Intermediate Hamiltonians for a spiked oscillator

In the continuum in three dimensions, H = −∇² + V(r) (ħ = 1, mass ½), with V(r) = r² + 100/r³. Bound the lowest level E with ℓ = 0 and with ℓ = 1, by splitting off a solvable harmonic Hamiltonian H₀ and projecting the rest on N functions. Errors, in brackets, are relative to the kinetic energy.

Bounds are rounded outwards (lower ones down, upper ones up). Errors come from the printed numbers.

Write H = H₀ + W with W > 0. By Cauchy–Schwarz, W ≥ Σ|i⟩(B⁻¹)ᵢⱼ⟨j| for any N functions, where Bᵢⱼ = ⟨i|1/W|j⟩. Bazley takes H₀'s lowest eigenstates, so the levels are bounded below by those of an N×N matrix, but capped at the first level of H₀ that is left out. Ritz's upper bound uses ⟨i|W|j⟩ in place of B⁻¹. Integrals and eigenvalues are enclosed in interval arithmetic, and errors are measured from the middle of a validated node count's interval. The tables give that matrix's lowest eigenvalue, the cap, and the resulting bounds.

For ℓ = 0, 14.639812 < E < 14.639813, with a kinetic energy near 1.15, and the next level is between 19.03547 and 19.03548, with a kinetic energy near 3.32. The base potential r² leaves W = 100/r³. H₀'s levels begin 3, 7 and 11, and its first two reduced radial functions are r e^(−r²/2) and (1 − 2r²/3)r e^(−r²/2). In the first, ⟨1/W⟩ = 0.04/√π ≈ 0.0225676, whose inverse 44.3113 replaces a ⟨W⟩ that diverges. For N = 2, with normalized functions, B ≈ [[0.02256758, −0.02763953], [−0.02763953, 0.07898654]] and B⁻¹ ≈ [[77.5449, 27.1351], [27.1351, 22.1557]].
N | matrix's lowest | cap | lower | Ritz | lower, next level
1 | 47.31 | 7 | 7.00 (664%) | infinite | 7.0 (363%)
2 | 17.480 | 11 | 11.00 (317%) | not tried | 11.00 (242%)
3 | 14.5889 | 15 | 14.588 (4.5%) | not tried | 15.00 (122%)
4 | 14.63758 | 19 | 14.6375 (0.20%) | not tried | 19.000 (1.1%)
6 | 14.639385 | 27 | 14.63938 (0.038%) | not tried | 19.0297 (0.17%)
The cap sets the lower bound on E at N = 1 and 2.

Lowering the base to r² − 6 makes W more nearly constant, but lowers the caps. In its lowest state, ⟨1/W⟩ ≈ 0.0174048, whose inverse 57.4554 replaces a ⟨W⟩ that diverges. For N = 2, with normalized functions, B ≈ [[0.0174048, −0.0169628], [−0.0169628, 0.0443846]] and B⁻¹ ≈ [[91.5583, 34.9915], [34.9915, 35.9033]].
N | matrix's lowest | cap | lower | Ritz | lower, next level
1 | 54.46 | 1 | 1.0 (1190%) | infinite | 1.0 (543%)
2 | 19.240 | 5 | 5.00 (838%) | not tried | 5.0 (423%)
3 | 14.990 | 9 | 9.00 (490%) | not tried | 9.0 (302%)
4 | 14.6398390 | 13 | 13.00 (143%) | not tried | 13.00 (182%)
6 | 14.639682 | 21 | 14.63968 (0.012%) | not tried | 19.0344 (0.032%)
The cap sets the lower bound on E at N = 1, 2, 3 and 4.
The lowered base gives the better lower bound on E at N = 6.

For ℓ = 1, 14.89920092 < E < 14.89920094, with a kinetic energy near 1.41, and the next level is between 19.283279 and 19.283280, with a kinetic energy near 3.56. With the base r², H₀'s levels begin 5, 9 and 13, and its first two reduced radial functions are r²e^(−r²/2) and (1 − 2r²/5)r²e^(−r²/2). In the first, ⟨1/W⟩ = 0.08/√π ≈ 0.0451352, whose inverse 22.1557 replaces ⟨W⟩ = 400/(3√π) ≈ 75.2253. For N = 2, with normalized functions, B ≈ [[0.0451352, −0.0428190], [−0.0428190, 0.112838]] and B⁻¹ ≈ [[34.6182, 13.1367], [13.1367, 13.8473]].
N | matrix's lowest | cap | lower | Ritz | lower, next level
1 | 27.16 | 9 | 9.00 (418%) | 80.3 (4640%) | 9.0 (289%)
2 | 15.648 | 13 | 13.00 (135%) | 20.92 (427%) | 13.00 (176%)
3 | 14.8295 | 17 | 14.829 (5.0%) | 15.30 (28%) | 17.00 (64%)
4 | 14.89571 | 21 | 14.8957 (0.25%) | 14.9036 (0.31%) | 19.09 (5.4%)
6 | 14.8991837 | 29 | 14.899183 (0.0013%) | 14.899273 (0.0051%) | 19.28280 (0.013%)
The cap sets the lower bound on E at N = 1 and 2.

Lowering the base to r² − 6 makes W more nearly constant, but lowers the caps. In its lowest state, ⟨1/W⟩ ≈ 0.0312549, whose inverse 31.9950 replaces ⟨W⟩ = 6 + 400/(3√π) ≈ 81.2253. For N = 2, with normalized functions, B ≈ [[0.03125485, −0.02144329], [−0.02144329, 0.05495808]] and B⁻¹ ≈ [[43.6906, 17.0470], [17.0470, 24.8470]].
N | matrix's lowest | cap | lower | Ritz | lower, next level
1 | 31.00 | 3 | 3.0 (844%) | 80.3 (4640%) | 3.0 (457%)
2 | 16.676 | 7 | 7.00 (560%) | 20.92 (427%) | 7.0 (345%)
3 | 14.9553 | 11 | 11.00 (277%) | 15.30 (28%) | 11.00 (233%)
4 | 14.8991433 | 15 | 14.899143 (0.0041%) | 14.9036 (0.31%) | 15.00 (120%)
6 | 14.89919477 | 23 | 14.8991947 (0.00044%) | 14.899273 (0.0051%) | 19.283205 (0.0021%)
The cap sets the lower bound on E at N = 1, 2 and 3.
The lowered base gives the better lower bound on E at N = 4 and 6.